The head of the 2 ← 0 band of ⁹Be¹²⁷I

For the ²Σ⁺ state of ⁹Be¹²⁷I, with electron spin ignored, let ρ = r/(2.214 Å) > 0 be the scaled bond length and z = 1 − 1/ρ. At rotational quantum number J, in cm⁻¹,

H_J = 0.4087(−d²/dρ² + J(J + 1)/ρ²) + V, V = 214700z² − 177000z³ − 210000z⁴ − 234000z⁵ + 3900000z⁶.

The constant B = 0.4087 belongs to the reduced mass 8.4146 u. V was fitted to CCSD(T)/def2-TZVPP energies from 1.91 to 2.67 Å (rms error 3 cm⁻¹ about its unrounded minimum) and made to keep a single well outside that range; the rounded numbers define H_J.

Its eigenvalues are E(v, J), v = 0, 1, …. The R branch has lines R(J) = E(2, J + 1) − E(0, J). Find a J at which they stop rising and turn back, and prove it. All claims are about this model, not about experiment.

Bounds, including derived ones, are rounded outwards (lower ones down, upper ones up). Widths come from the rounded bounds, not all of which are printed.

An uncertified grid solution has rotational constants B₀ = 0.407150 and B₂ = 0.400914. With m = J + 1 the lines are then near 1165.07 + 0.808064m − 0.006236m², highest at J ≈ 63.8. The centrifugal term −4Dm³, with D = 0.4087²/214700 = 7.78×10⁻⁷, moves this to 60.9, and the grid's own lines peak at J = 61. A proof needs opposite signs for

R(61) − R(60) = E(2, 62) − E(2, 61) − E(0, 61) + E(0, 60),
R(62) − R(61) = E(2, 63) − E(2, 62) − E(0, 62) + E(0, 61).

Upper bounds alone decide neither. Sharp lower bounds up to v = 2 need a rough one on v = 3. Sturm's theorem gives V ≥ 167000z² on z < 1. This Kratzer potential has the exact levels 167000·(1 − g/n²), with g = 167000/0.4087 = 408612.674 and n = v + ½ + √(g + (J + ½)²). Hence E(3, 60) ≥ 3272.4 (n = 645.584826), E(3, 61) ≥ 3320.6 (n = 645.679822), E(3, 62) ≥ 3369.5 (n = 645.776361) and E(3, 63) ≥ 3419.2 (n = 645.874442).

At J = 62, the 3 functions ρ^(714.2 + k) exp(−704ρ), k = 0, 1, 2, have Ritz values θ = 1873.874, 2447.625, 3014.871, rounded up. The residuals (H − θᵢ)φᵢ of the Ritz vectors have the Gram matrix

G ≈ [68.220, −21.824, 8.0114; −21.824, 273.51, −82.019; 8.0114, −82.019, 659.63].

The distances to 3369.5 are d = 1495.6, 921.88, 354.63. Lehmann's lower bounds are the eigenvalues of the matrix form of Temple's formula,

θᵢδᵢⱼ − Gᵢⱼ/√(dᵢdⱼ) ≈ [1873.828, 0.019, −0.011; 0.019, 2447.328, 0.143; −0.011, 0.143, 3013.011],

namely E(0, 62) ≥ 1873.827, E(1, 62) ≥ 2447.327 and E(2, 62) ≥ 3013.010.

The table's first two rows take their upper bounds from ρ^714.2 to ρ^716.2, times exp(−704ρ), and each later row adds one power at either end. Widths of enclosures are relative to 2B = 0.8174, the spacing of lines near the band's origin. Bounds that are not printed are kept to 7 decimals. Lehmann's times leave out optimizing the Kratzer potential and the exponents.

lower bounds | width of E(0, 62) | width of E(2, 62) | R(61) − R(60) | R(62) − R(61) | time
Kratzer | 4310% | 18700% | [−189, 189] | [−189, 189] | 200 ms
Lehmann, 3 functions | 5.7% | 228% | [−2.0, 2.0] | [−2.0, 2.0] | 20 ms
Lehmann, 5 functions | 0.0021% | 220% | [−1.8, 1.9] | [−1.9, 1.8] | 20 ms
Lehmann, 7 functions | 3.7×10⁻⁵% | 0.18% | [0.0005, 0.0036] | [−0.0133, −0.0102] | 30 ms
Lehmann, 9 functions | 1.2×10⁻⁵% | 0.010% | [0.00200, 0.00216] | [−0.01183, −0.01164] | 30 ms
Lehmann, 11 functions | 1.2×10⁻⁵% | 6.1×10⁻⁵% | [0.0020844, 0.0020856] | [−0.0117280, −0.0117268] | 40 ms

Both signs are first decided with 7 functions. The last row gives

J | E(0, J) | E(2, J + 1) | R(J)
60 | [1775.1235781, 1775.1235782] | [2965.5178090, 2965.5178095] | [1190.3942308, 1190.3942314]
61 | [1824.0896793, 1824.0896794] | [3014.4859952, 3014.4859957] | [1190.3963158, 1190.3963164]
62 | [1873.8348070, 1873.8348071] | [3064.2193955, 3064.2193960] | [1190.3845884, 1190.3845890]

So the R branch of ⁹Be¹²⁷I turns back at J = 61, about 25.3 cm⁻¹ above the band's origin. The rigid estimate 63.8 is 3 lines too late, and the corrected one, 60.9, names the right line.

Gaps and ratios use the printed bounds unless stated. Intermediate decimals and uncertified values are each rounded from full precision.